Three bosons in a row of four wells, in one dimension

Three bosons (ħ = m = 1) move in the continuum on the whole line, in the potential v(x) = −4 exp(−(x + 3.5)²) − 4 exp(−(x + 1)²) − 4 exp(−(x − 1.5)²) − 4 exp(−(x − 3.5)²). They have the Gaussian repulsion w(r) = exp(−r²). E is the lowest level, and E′ the second level.

Bounds, including those on v, orbital energies and Onsager's cost, are rounded outwards (lower ones down, upper ones up). Gaps come from the printed numbers.

Cutting the line at ±7 with Neumann conditions can only lower E, and v ≥ −0.001 outside. With one, two or three particles out there, their repulsion dropped and the rest bounded as below, the energy is at least −6.297 − 0.001 = −6.298, −3.311 − 2 × 0.001 = −3.313 or −3 × 0.001 = −0.003. So a lower bound for |x| < 7 holds on the whole line, up to −6.298.

Inside the cuts, orbitals 1 to 4 have energies of at least −3.311, −2.962, −2.795, −2.692. Dropping w gives E ≥ −3 × 3.311 = −9.933.

Onsager: w is positive definite, so the three particles with countercharges 0.4, 0.5, 0.9 and 0.8 at −3.5, −1, 1.5 and 3.5 have energy ≥ 0, self-terms included. In place of their repulsion, v gains 0.4w(|x + 3.5|) + 0.5w(|x + 1|) + 0.9w(|x − 1.5|) + 0.8w(|x − 3.5|), at a cost of ½(3 + 0.4² + 0.5² + 0.9² + 0.8²)w(0) + 0.72w(2) + 0.65w(2.5) + 0.4w(4.5) + 0.36w(5) + 0.32w(7) ≤ 2.445. The new levels inside the cuts give E ≥ −3 × 2.605 − 2.445 = −10.260, worse than dropping w.

A preliminary trial state gives E ≤ −9.19. Bazley's inequality w ≥ P[P(w + c)⁻¹P]⁻¹P − c holds for any projection P and shift c > 0. If P keeps the orbital products with energy under the cutoff −9.19 + 3c, all others stay at or above −9.19, and a finite matrix gives the bound. Projected singly, the pairs in the orbitals (1,1,1), even or odd under exchange, would trade means for harmonic means:
pair | number | ⟨w⟩ | 1/⟨1/(w + 0.02)⟩ − 0.02
(1,1) even | 3 | 0.459 | 0.086
First order is about −9.933 + 3 × 0.459 ≈ −8.556. The cutoff −9.13 keeps five states and gives −9.646. The best trial state's main configurations in the first eight orbitals have these uncertified weights.
orbitals | energy | in that matrix's lowest state | in the best trial state
(1,1,2) | −2 × 3.311 − 2.962 = −9.584 | 0.0188 | 0.7868
(1,1,1) | −3 × 3.311 = −9.933 | 0.9732 | 0.0642
(1,1,3) | −2 × 3.311 − 2.795 = −9.417 | 0.0004 | 0.0501
(2,3,4) | −2.962 − 2.795 − 2.692 = −8.449 | left out | 0.0138
(1,2,3) | −3.311 − 2.962 − 2.795 = −9.068 | left out | 0.0134
(2,4,4) | −2.962 − 2 × 2.692 = −8.346 | left out | 0.0118
(1,2,2) | −3.311 − 2 × 2.962 = −9.235 | 0.0002 | 0.0095
all others | – | 0.0074 | 0.0504

Rayleigh–Ritz with walls at ±7 gives upper bounds, and gaps are relative to w's effect, 0.738.
c | cutoff | Neumann states | lower | upper | gap | time
0.02 | −9.13 | 5 | −9.65 | −9.10 | 75% | 30 ms
0.2 | −8.59 | 13 | −9.32 | −9.13 | 26% | 30 ms
0.7 | −7.09 | 32 | −9.211 | −9.189 | 3.0% | 30 ms
1.5 | −4.69 | 112 | −9.1970 | −9.1945 | 0.34% | 40 ms
3 | −0.19 | 440 | −9.195291 | −9.195200 | 0.012% | 90 ms
5 | 5.81 | 1135 | −9.195236 | −9.195223 | 0.0018% | 0.50 s
With fewer states, Neumann cuts at ±4 give −9.920 inside but only −9.942 outside, and walls there give −8.796. Neumann cuts at ±5 give −9.219 inside and −6.730 outside, and walls there give −9.175. Altogether −9.195236 ≤ E ≤ −9.195223.

The same method encloses the other states.
state | bound without w (inside the cuts) | main orbitals and weight | lower | upper | minus E
second level | −9.584 | (1,2,2), 33% | −9.046201 | −9.046186 | [0.149022, 0.149050]
third level | −9.417 | (1,2,2), 31% | −8.959132 | −8.959117 | [0.236091, 0.236119]

Other repulsions give:
w | E | E′ − E
0.1 exp(−r²) | [−9.79630, −9.79628] | [0.27043, 0.27047]
0.25 exp(−r²) | [−9.61200, −9.61193] | [0.16693, 0.16704]
0.5 exp(−r²) | [−9.39405, −9.39395] | [0.12159, 0.12183]
1.5 exp(−r²) | [−9.07242, −9.07231] | [0.10961, 0.10986]